Sharing out the kinetic energy in H₆⁵⁺ as a crossed double fork

Nucleus 1 (charge 1) is at (0,0,0.4); nucleus 2 (charge 1) is at (0,0,−0.4); nuclei 3,4 (charge 1) are at height z = 1.36, 0.4 from the z axis, at azimuths 0° and 180°; nuclei 5,6 (charge 1) are at height z = −1.36, 0.4 from the z axis, at azimuths 90° and 270°. They are held fixed. An electron in ℝ³, at distances r₁, …, r₆ from them, has H = −½Δ − 1/r₁ − … − 1/r₆ in atomic units. How well do fragments of fewer than 6 nuclei bound its ground energy E from below?

Bounds are rounded outwards (lower ones down, upper ones up). Gaps, and the percentages of them closed, come from the printed bounds.

The point group D₂d makes the sites within {1,2} and {3–6} equivalent. The distances are
site | to 1 | to 2 | to 3 | to 4 | to 5 | to 6
1 | 0 | 0.8 | 1.04 | 1.04 | 1.80 | 1.80
3 | 1.04 | 1.80 | 0 | 0.8 | 2.78 | 2.78

If H is an average of Hamiltonians with charges on fewer sites, E is at least the average of their ground energies, since H's ground state is a trial state for each of these fragments. If each fragment's weight is shared among its images under D₂d, it's enough to match the total charges 2 on {1,2} and 4 on {3–6}. Single atoms do best with charge 6 each and the weights 1/3 and 2/3, which gives E ≥ −18. For more sites, a search with linear programs picks weights, and charges in steps of 0.5. Beyond pairs it skips some sets of sites, favouring the most spread out. Pairs are certified in spheroidal coordinates, larger fragments by Birman–Schwinger.

With nearest-neighbour pairs:
−½Δ − 3/r₁ − 3/r₂ (sites 0.8 apart) ≥ −9.119, weight 1/3
−½Δ − 3/r₃ − 3/r₄ (sites 0.8 apart) ≥ −9.119, weight 2/3
The charges add up: (1/3)(6) = 2 on {1,2}; (2/3)(6) = 4 on {3–6}. So E ≥ −(1/3)(9.119) − (2/3)(9.119) ≥ −9.119.

With all pairs:
−½Δ − 3/r₁ − 3/r₅ (sites 1.80 apart) ≥ −6.327, weight 2/3
−½Δ − 3/r₃ − 3/r₅ (sites 2.78 apart) ≥ −5.598, weight 1/3
The charges add up: (2/3)(3) = 2 on {1,2}; (2/3)(3) + (1/3)(6) = 4 on {3–6}. So E ≥ −(2/3)(6.327) − (1/3)(5.598) ≥ −6.084.

With triples:
−½Δ − 1/r₁ − 2/r₂ − 2/r₃ (sites 0.8, 1.04, 1.80 apart) ≥ −4.691, weight 1/9
−½Δ − 1.5/r₁ − 1.5/r₃ − 2/r₅ (sites 1.04, 1.80, 2.78 apart) ≥ −3.766, weight 2/9
−½Δ − 2/r₁ − 2/r₃ − 2.5/r₅ ≥ −5.532, weight 2/3
The charges add up: (1/9)(3) + (2/9)(1.5) + (2/3)(2) = 2 on {1,2}; (1/9)(2) + (2/9)(3.5) + (2/3)(4.5) = 4 on {3–6}. So E ≥ −(1/9)(4.691) − (2/9)(3.766) − (2/3)(5.532) ≥ −5.047.

With quadruples:
−½Δ − 1/r₁ − 1/r₂ − 2/r₃ − 2/r₅ (sites 0.8, 1.04, 1.80, 1.80, 1.04, 2.78 apart) ≥ −4.720, weight 1
Its images average to H, so E ≥ −4.720.

All 6 nuclei together, with 16 Sturmian shells each, give −4.5171 ≤ E ≤ −4.5148 in 2.4 s. Gaps are measured from −4.5148.
fragments | site sets tried | lower | gap/(−E) | previous gap closed | added time
atoms | 2 | −18 | 299% | – | –
nearest-neighbour pairs | 2 | −9.119 | 102% | 66% | 50 ms
all pairs | 5 | −6.084 | 35% | 66% | 0.1 s
triples | 4 | −5.047 | 12% | 66% | 7.6 s
quadruples | 5 | −4.720 | 4.5% | 61% | 10 s

By weight, the chosen pairs are 2.13 apart, against 1.66 over all 15 pairs. Searching again without one pair and its equivalents takes −6.084 to −7.258 for {3,5} and −6.772 for {1,5}. The pair bound lets each fragment choose its own state, with these uncertified moments:
state | ⟨−½Δ⟩ | ⟨1/r⟩ at 1,2 | ⟨1/r⟩ at 3–6
{1,5}, charges 3, 3 | 4.03 | 1.73 | 1.73
{3,5}, charges 3, 3 | 4.40 | – | 1.67
all 6 | 1.4 | 1.35 | 0.798
On average they pay 4.15 of kinetic energy for 10.2 of attraction, where the real state pays 1.4 for 5.9.

The nuclei repel by at least 11.25, so the −9.119 from nearest-neighbour pairs, unlike the atoms' bound, puts this geometry above −0.5, the energy of hydrogen and 5 distant bare nuclei.